Replacing the long-range repulsion in a C₁₂H₁₀ non-Kekulé diradical with one square and one hexagon by a short-range lower bound

The molecule is C₁₂H₁₀, with the SMILES [CH2]C(=C)c1cc([CH2])c2c(c1)C=C2. Its 12 carbons, numbered in that order, have one π orbital each, and the 13 bonds are 1–2–3, 4–5–6–7, 8–9–10, 11–12, 2–4, 4–10, 6–8, 8–12 and 9–11. The Hamiltonian is H = −t Σ hᵢⱼ + U Σ nᵢ↑nᵢ↓ + Σ Vᵢⱼ(nᵢ − 1)(nⱼ − 1), where hᵢⱼ = Σσ (c†ᵢσ cⱼσ + h.c.) hops along a bond. Here t = 2.4 eV and U = 11.26 eV. The geometry is idealized as flat, with bonds of 1.4 Å, regular rings, radial bonds from the rings and 120° angles in the chains; 1–2–4–5 is trans. The last sum has each pair of atoms once. At r Å apart, Vᵢⱼ is Ohno's form U/√(1 + (Ur/14.4)²) rounded to 0.01 eV, which at the shortest distances gives 7.59 eV at 1.40 Å, 6.11 eV at 1.98 Å and 5.25 eV at 2.425 Å.

E₀ is the lowest energy of this finite Pariser–Parr–Pople model with 12 π electrons. How much of the repulsion can a short-range model keep, while staying below it as an operator?

Bounds are rounded outwards (lower ones down, upper ones up), and the uniform repulsion W is rounded down. Errors come from the printed numbers.

Up to one-body terms the repulsion is ½Σᵢⱼ Vᵢⱼnᵢnⱼ, with Vᵢᵢ = U. Some of its rows are:
atom 1: 11.26, 7.59, 5.25, 5.25, 3.67, 2.87, 2.31, 2.77, 3.28, 4.68, 2.57, 2.30
atom 2: 7.59, 11.26, 7.59, 7.59, 5.25, 3.67, 2.87, 3.28, 3.67, 5.25, 2.75, 2.57
atom 3: 5.25, 7.59, 11.26, 5.25, 4.68, 3.28, 2.77, 2.77, 2.87, 3.67, 2.26, 2.20
atom 4: 5.25, 7.59, 5.25, 11.26, 7.59, 5.25, 3.67, 4.68, 5.25, 7.59, 3.57, 3.37
atom 5: 3.67, 5.25, 4.68, 7.59, 11.26, 7.59, 5.25, 5.25, 4.68, 5.25, 3.37, 3.57
atom 6: 2.87, 3.67, 3.28, 5.25, 7.59, 11.26, 7.59, 7.59, 5.25, 4.68, 4.01, 4.81

Put xᵢ = nᵢ − 1, so that Σxᵢ = 0; all eigenvalues below are on such neutral vectors. If V − W is positive semidefinite on them, dropping ½x·(V − W)x can only lower the energy. This is Onsager's argument, and it leaves the repulsion W and a one-body potential. The simpler model's ground state, tried in the full H, also gives an upper bound. A uniform on-site W can be as large as V's least eigenvalue, 1.583 eV, whose charge pattern is (0.09, −0.23, 0.09, 0.38, −0.30, 0.38, −0.09, −0.44, 0.40, −0.31, −0.20, 0.23). With W = 1.58 eV, the dropped term's mean in H's numerical ground state is spread over V's eigenvectors as follows.

eigenvalue v | ⟨x²⟩ along it | ½(v − 1.58)⟨x²⟩
1.583 | 0.7402 | 0.001
1.996 | 0.5700 | 0.119
2.398 | 0.5391 | 0.220
3.050 | 0.5279 | 0.388
4.066 | 0.4565 | 0.567
4.789 | 0.2834 | 0.455
5.266 | 0.2852 | 0.526
6.331 | 0.2437 | 0.579
9.386 | 0.1368 | 0.534
13.134 | 0.1191 | 0.688
20.153 | 0.0574 | 0.533

A small semidefinite program then chooses, for each of three ranges, a W that is positive semidefinite on neutral vectors and makes that mean nearly least, and V − W ⪰ 0 is checked exactly after rounding. The longest-ranged W is not shown. The table has each entry where some W isn't 0.

atom or pair | V | W on-site | W up to one bond
1 | 11.26 | 5.03 | 4.64
2 | 11.26 | 0.25 | 3.34
3 | 11.26 | 4.89 | 5.46
4 | 11.26 | 0.63 | 4.00
5 | 11.26 | 2.96 | 4.00
6 | 11.26 | 0.10 | 4.41
7 | 11.26 | 5.39 | 5.32
8 | 11.26 | 1.66 | 4.15
9 | 11.26 | 0.40 | 3.64
10 | 11.26 | 2.70 | 4.65
11 | 11.26 | 2.83 | 4.73
12 | 11.26 | 1.96 | 5.21
1–2 | 7.59 | 0 | 0.75
2–3 | 7.59 | 0 | 1.20
2–4 | 7.59 | 0 | 1.04
4–5 | 7.59 | 0 | 1.12
4–10 | 7.59 | 0 | 1.43
5–6 | 7.59 | 0 | 1.36
6–7 | 7.59 | 0 | 1.65
6–8 | 7.59 | 0 | 1.45
8–9 | 7.59 | 0 | 0.85
8–12 | 7.59 | 0 | 1.32
9–10 | 7.59 | 0 | 1.53
9–11 | 7.59 | 0 | 0.96
11–12 | 7.59 | 0 | 1.79

Each interacting model's energy is certified by Barta's inequality in Lieb's cone of spin-reflection-positive states, in about 4.6 s. The best determinant found, which breaks spin symmetry with |n↑ − n↓| up to 0.70, gives −23.590 eV, which is 1.308 eV above the last row's upper bound. Errors are measured from that bound, as shares of this correlation energy.

W | largest eigenvalue of V − W | dropped term's mean in H's state | Σ⟨nᵢ↑nᵢ↓⟩ in the simpler model | E₀ ≥ | E₀ ≤ | lower bound's error
none (Hartree) | 20.15 | 7.738 | degenerate | −34.612 | – | 743%
uniform on-site | 18.57 | 4.610 | 2.47 | −30.454 | −23.610 | 425%
on-site | 17.94 | 3.724 | 2.29 | −29.263 | −24.050 | 334%
up to one bond | 13.61 | 1.525 | 2.14 | −26.578 | −24.712 | 128%
up to two bonds | 8.92 | 0.778 | 2.05 | −25.728 | −24.839 | 63%
all of V | 0.00 | 0.000 | 1.98 | −24.899 | −24.898 | –

Cutting V off in the fluctuations x, while keeping the one-body potential, isn't safe. Taking U alone or U and the bonds' Vᵢⱼ as W leaves least eigenvalues of −9.68 and −11.10 eV in V − W, and gives energies of about −14.751 and −39.657 eV, the first of which is above E₀.